Two electrons on a ring with a lattice of four wells

Two electrons (ħ = m = 1) move in the continuum on a ring of circumference 8, with −4 ≤ x ≤ 4, in the potential v(x) = −0.5 cos(πx). They have the softened Coulomb repulsion w(r) = 1/√(r² + 0.25) along the chord r = (8/π)|sin(πΔx/8)|. E is the lowest singlet without flux. What does a flux Φ of half a quantum do?

Bounds, including those on w and one-electron levels, are rounded outwards (lower ones down, upper ones up). Gaps come from the printed numbers.

The lowest one-electron levels are:
Φ | orbital | free wavenumber | energy to first order in v | certified at least
0 | 1 | 0 | 0 + 0 | −0.026
0 | 2, 3 | ±(1/4)π | 0.308 + 0 ± 0 | 0.274, 0.274
0 | 4, 5 | ±(1/2)π | 1.234 + 0 ± 0.250 | 0.977, 1.477
½ | 1, 2 | ±(1/8)π | 0.077 + 0 ± 0 | 0.050, 0.050
Dropping w gives E ≥ −2 × 0.026 = −0.052, and w ≥ w(8/π) ≥ 0.385 raises that to 0.333.

A preliminary trial state gives E ≤ 0.54. Bazley's inequality w ≥ P[P(w + c)⁻¹P]⁻¹P − c holds for any projection P and shift c > 0. If P keeps the orbital products with energy under the cutoff 0.54 + c, all others stay at or above 0.54, and a finite matrix gives the bound. For the orbitals (1,1) alone, ⟨w⟩ ≈ 0.750 would become 1/0.7440 − 0.7 ≈ 0.644 at c = 0.7. The cutoff 1.24 keeps seven singlets and gives 0.532.

Rayleigh–Ritz gives upper bounds, and gaps are relative to w's effect, 0.586.
c | cutoff | states | lower | upper | gap | time
0.7 | 1.24 | 7 | 0.5323 | 0.5347 | 0.41% | 80 ms
3 | 3.54 | 21 | 0.53344 | 0.53377 | 0.056% | 80 ms
10 | 10.54 | 59 | 0.533580 | 0.533599 | 0.0032% | 90 ms
So 0.533580 ≤ E ≤ 0.533599.

The same method encloses the other states.
state | bound without w | main orbitals and weight | lower | upper | minus E
lowest triplet at Φ = 0 | 0.248 | degenerate | 0.713211 | 0.713229 | [0.179612, 0.179649]
lowest singlet at Φ = ½ | 0.100 | degenerate | 0.683371 | 0.683389 | [0.149772, 0.149809]
lowest triplet at Φ = ½ | 0.100 | degenerate | 0.563984 | 0.564003 | [0.030385, 0.030423]
The flux raises the ground state by between 0.030385 and 0.030423. The ground state is a singlet at Φ = 0 and a triplet at Φ = ½.

Other repulsions give:
w | ground state at Φ = 0 | at Φ = ½ | shift
0.1/√(r² + 0.25) | singlet [0.02194, 0.02195] | triplet [0.14790, 0.14791] | [0.12595, 0.12597]
0.25/√(r² + 0.25) | singlet [0.12192, 0.12193] | triplet [0.21854, 0.21855] | [0.09661, 0.09663]
0.5/√(r² + 0.25) | singlet [0.27140, 0.27141] | triplet [0.33502, 0.33503] | [0.06361, 0.06363]
1.5/√(r² + 0.25) | singlet [0.77260, 0.77261] | triplet [0.78872, 0.78873] | [0.01611, 0.01613]